The one-dimensional soft-Coulomb model of H₄⁺

Three electrons on a continuous line repel by w(r) = 1/√(r² + 1), in atomic units. Fixed nuclei of charges 1, 1, 1 and 1 at x = −2.25, −0.75, 0.75 and 2.25 attract each with v(x) = −1/√((x + 2.25)² + 1) − 1/√((x + 0.75)² + 1) − 1/√((x − 0.75)² + 1) − 1/√((x − 2.25)² + 1). E is the lowest doublet, and E′ the lowest quartet. Nuclear repulsion is not included.

Bounds, including those on v and orbital energies, are rounded outwards (lower ones down, upper ones up). Gaps come from the printed numbers.

Cutting the line at ±11 with Neumann conditions can only lower E, and v ≥ −0.371 outside. With one, two or three electrons out there, their repulsion dropped and the rest bounded as below, the energy is at least −3.887 − 0.371 = −4.258, −2.250 − 2 × 0.371 = −2.992 or −3 × 0.371 = −1.113. So a lower bound for |x| < 11 holds on the whole line, up to −4.258.

At the nuclei, v(0.75) = −1/√10 − 1/√3.25 − 1 − 1/√3.25 = −2.426 and v(2.25) = −1/√21.25 − 1/√10 − 1/√3.25 − 1 = −2.088. Inside the cuts, orbitals 1 to 5 have energies of at least −2.250, −1.855, −1.437, −1.048, −0.761. Dropping w gives E ≥ −2 × 2.250 − 1.855 = −6.355.

A preliminary trial state gives E ≤ −4.84. Bazley's inequality w ≥ P[P(w + c)⁻¹P]⁻¹P − c holds for any projection P and shift c > 0. If P keeps the orbital products with energy under the cutoff −4.84 + 3c, all others stay at or above −4.84, and a finite matrix gives the bound. Projected singly, the pairs in the orbitals (1,1,2), even or odd under exchange, would trade means for harmonic means:
pair | number | ⟨w⟩ | 1/⟨1/(w + 0.05)⟩ − 0.05
(1,1) even | 1 | 0.674 | 0.590
(1,2) odd | 1.5 | 0.549 − 0.135 ≈ 0.414 | 0.370
(1,2) even | 0.5 | 0.549 + 0.135 ≈ 0.684 | 0.601
First order is about −6.355 + 0.674 + 1.5 × 0.414 + 0.5 × 0.684 ≈ −4.718. The cutoff −4.69 keeps 21 doublets and gives −4.861. The best trial state's main configurations in the first eight orbitals have these uncertified weights.
orbitals | energy | in that matrix's lowest state | in the best trial state
(1,1,2) | −2 × 2.250 − 1.855 = −6.355 | 0.8564 | 0.8424
(1,2,3) | −2.250 − 1.855 − 1.437 = −5.542 | 0.0931 | 0.0988
(1,1,4) | −2 × 2.250 − 1.048 = −5.548 | 0.0467 | 0.0515
(2,3,3) | −1.855 − 2 × 1.437 = −4.729 | 0.0013 | 0.0017
(1,3,4) | −2.250 − 1.437 − 1.048 = −4.735 | 0.0012 | 0.0016
(2,2,4) | −2 × 1.855 − 1.048 = −4.758 | 0.0008 | 0.0012
(1,2,5) | −2.250 − 1.855 − 0.761 = −4.866 | 0.0004 | 0.0006
all others | – | 0.0001 | 0.0022

Rayleigh–Ritz with walls at ±11 gives upper bounds, and gaps are relative to w's effect, 1.51.
c | cutoff | Neumann states | lower | upper | gap | time
0.05 | −4.69 | 21 | −4.861 | −4.844 | 1.1% | 30 ms
0.3 | −3.94 | 60 | −4.8527 | −4.8461 | 0.44% | 30 ms
0.7 | −2.74 | 217 | −4.8496 | −4.8479 | 0.11% | 60 ms
1.5 | −0.34 | 1031 | −4.84859 | −4.84833 | 0.017% | 0.52 s
So −4.84859 ≤ E ≤ −4.84833. Removing electrons in turn (the least spin is lowest, by Lieb–Mattis) leaves H₄²⁺ in [−3.88673, −3.88672], costing 0.96160 to 0.96187, then H₄³⁺ in [−2.24904, −2.24903], costing 1.63768 to 1.63770.

The same method encloses the other state.
state | bound without w (inside the cuts) | main orbitals and weight | lower | upper | minus E
lowest quartet | −5.542 | (1,2,3), 91% | −4.42184 | −4.42172 | [0.42649, 0.42687]

Moving the four nuclei gives:
spacings | nuclear repulsion | that plus E | E′ − E
0.5, 0.5, 0.5 | 3w(0.5) + 2w(1) + w(1.5) = 4.6522 | [−1.45215, −1.45139] | [1.06837, 1.06980]
1, 1, 1 | 3w(1) + 2w(2) + w(3) = 3.3320 | [−2.1225, −2.1211] | [0.71696, 0.71872]
1.5, 1.5, 1.5 | 3w(1.5) + 2w(3) + w(4.5) = 2.513487 | [−2.33511, −2.33484] | [0.42649, 0.42687]
2, 2, 2 | 3w(2) + 2w(4) + w(6) = 1.9911 | [−2.36514, −2.36471] | [0.23706, 0.23798]
3, 3, 3 | 3w(3) + 2w(6) + w(9) = 1.3879 | [−2.27088, −2.27059] | [0.06632, 0.06676]
So along this path the total has a local minimum between (1.5, 1.5, 1.5) and (3, 3, 3).